Periodic minorants for the fluxonium potential 2φ² + 2 cos φ − cos 2φ

A Josephson junction shunted by an inductor, at half a flux quantum, has H = 4n² + V in units of its charging energy, with V = 2φ² + 2 cos φ − cos 2φ. Here n = −i d/dφ, and φ runs over the whole line. Bound the two lowest levels, E₀ and E₁.

Bounds, including those on π² and E₁ − E₀, are rounded outwards (lower ones down, upper ones up). Gaps come from the printed numbers.

Replacing the cosines by −3 leaves an oscillator of frequency √32, so E₀ ≥ −0.18 and E₁ ≥ 5.48. To do better, take a whole number M, put z = cos(φ/M), and keep the first J of the positive terms in φ² = M²[2(1 − z) + (1/3)(1 − z)² + (4/45)(1 − z)³ + …], for |φ| ≤ πM. Neumann cuts at ±πM only lower the levels, so in each parity the lesser of the inner level and the least V outside is a lower bound. With M = 2, V > 75.4 outside, as π² > 9.8, and J = 1 gives V ≥ −8z⁴ + 12z² − 16z + 13 inside. The inner problem's lowest even and odd states ψ have the sign of a factor G, so μₜ = ∫zᵗGψ dφ are moments of a positive measure (Handy and Bessis). Write (H − E)Gh(z) = GR, with primes for d/dz. Then ∫GRψ dφ = 0 is their recursion.
For E₀, with G = 1 and μ₀ = 1:
  R = (z² − 1)h″ + zh′ + (−8z⁴ + 12z² − 16z + 13 − E)h
  −8μₜ₊₄ + 12μₜ₊₂ − 16μₜ₊₁ + [(t² + 13) − E]μₜ − t(t − 1)μₜ₋₂ = 0
  μ₄ = 1.625 − 0.125E − 2μ₁ + 1.5μ₂
  μ₅ = 1.75μ₁ − 0.125Eμ₁ − 2μ₂ + 1.5μ₃
  μ₆ = (35 − 3E − 48μ₁ + 70μ₂ − 2Eμ₂ − 32μ₃)/16
At E = 3.6,
  h = z⁴ − z³ + z² − 0.2z + 0.27
  h′ = 4z³ − 3z² + 2z − 0.2
  h″ = 12z² − 6z + 2
  R = −8z⁸ + 8z⁷ + 4z⁶ − 26.4z⁵ + 51.24z⁴ − 36.8z³ + 7.84z² − 0.4z + 0.538
R is positive for −1 < z < 1, with minimum 0.0042 at z ≈ 0.669. As h > 0 too, the local energy E + R/h exceeds E, and E₀ > 3.6 (Barta).
For E₁, with G = sin(φ/4) and μ₀ = 1:
  R = (z² − 1)h″ + (2z + 1)h′ + (−8z⁴ + 12z² − 16z + 13.25 − E)h
  −8μₜ₊₄ + 12μₜ₊₂ − 16μₜ₊₁ + [0.25(4t² + 4t + 53) − E]μₜ + tμₜ₋₁ − t(t − 1)μₜ₋₂ = 0
  μ₄ = (53 − 4E − 64μ₁ + 48μ₂)/32
  μ₅ = (4 + 61μ₁ − 4Eμ₁ − 64μ₂ + 48μ₃)/32
  μ₆ = (143 − 12E − 176μ₁ + 298μ₂ − 8Eμ₂ − 128μ₃)/64
At E = 8.7,
  h = z⁶ + z³ + 1.71z² + 1.33z + 0.49
  h′ = 6z⁵ + 3z² + 3.42z + 1.33
  h″ = 30z⁴ + 6z + 3.42
  R = −8z¹⁰ + 12z⁸ − 24z⁷ + 32.87z⁶ + 7.36z⁵ − 29.4z⁴ + 5.15z³ + 5.6405z² − 1.7085z + 0.1395
R is positive for −1 < z < 1, with minimum 0.0049 at z ≈ 0.678. Also h > 0, so E₁ > 8.7.

The table has the best bounds found for other M and J too, each with an exactly checked h. Diagonalization guides the choice of M, E and the highest moment, and the times leave out the lower orders run first. The gap is from E₀'s lower bound to its best upper bound, which is given below, relative to E₁ − E₀ ≈ 5.28.

M | J | highest moment in either parity | E₀ ≥ | E₁ ≥ | gap | seconds
2 | 1 | 16 | 3.901 | 8.79 | 0.015 | 0.3
2 | 2 | 16 | 3.9710 | 9.183 | 0.0017 | 0.3
3 | 1 | 20 | 3.946 | 9.06 | 0.0065 | 0.5
3 | 3 | 24 | 3.97994 | 9.2538 | 3.4×10⁻⁵ | 0.7
4 | 4 | 32 | 3.9801161 | 9.255565 | 4.9×10⁻⁷ | 1
5 | 8 | 40 | 3.980118689 | 9.255596453 | 3.2×10⁻⁹ | 4

For M = 3 and J = 3 the potential is −32z⁶ + 48z⁴ + 6.4z³ − 7.2z² − 58.8z + 44.6. Moments up to z⁸, z¹², z¹⁶, z²⁰ and z²⁴ give E₀ ≥ 2.7, 3.896, 3.9772, 3.97987 and 3.97994.

From above, a Gaussian of variance v, and φ times it, have the energies
  1/v + 2v + 2 exp(−0.5v) − exp(−2v)
  3/v + 6v + 2(1 − v) exp(−0.5v) − (1 − 4v) exp(−2v)

oscillator states of each parity | v | E₀ ≤ | E₁ ≤
1 | 0.7 | 3.992 | 9.353
4 | 0.5 | 3.980135 | 9.255680
12 | 0.5 | 3.980118706 | 9.255596532
45 | 0.3 | 3.980118706 | 9.255596533

So the best bounds put the transition energy E₁ − E₀ in [5.275477747, 5.275477843].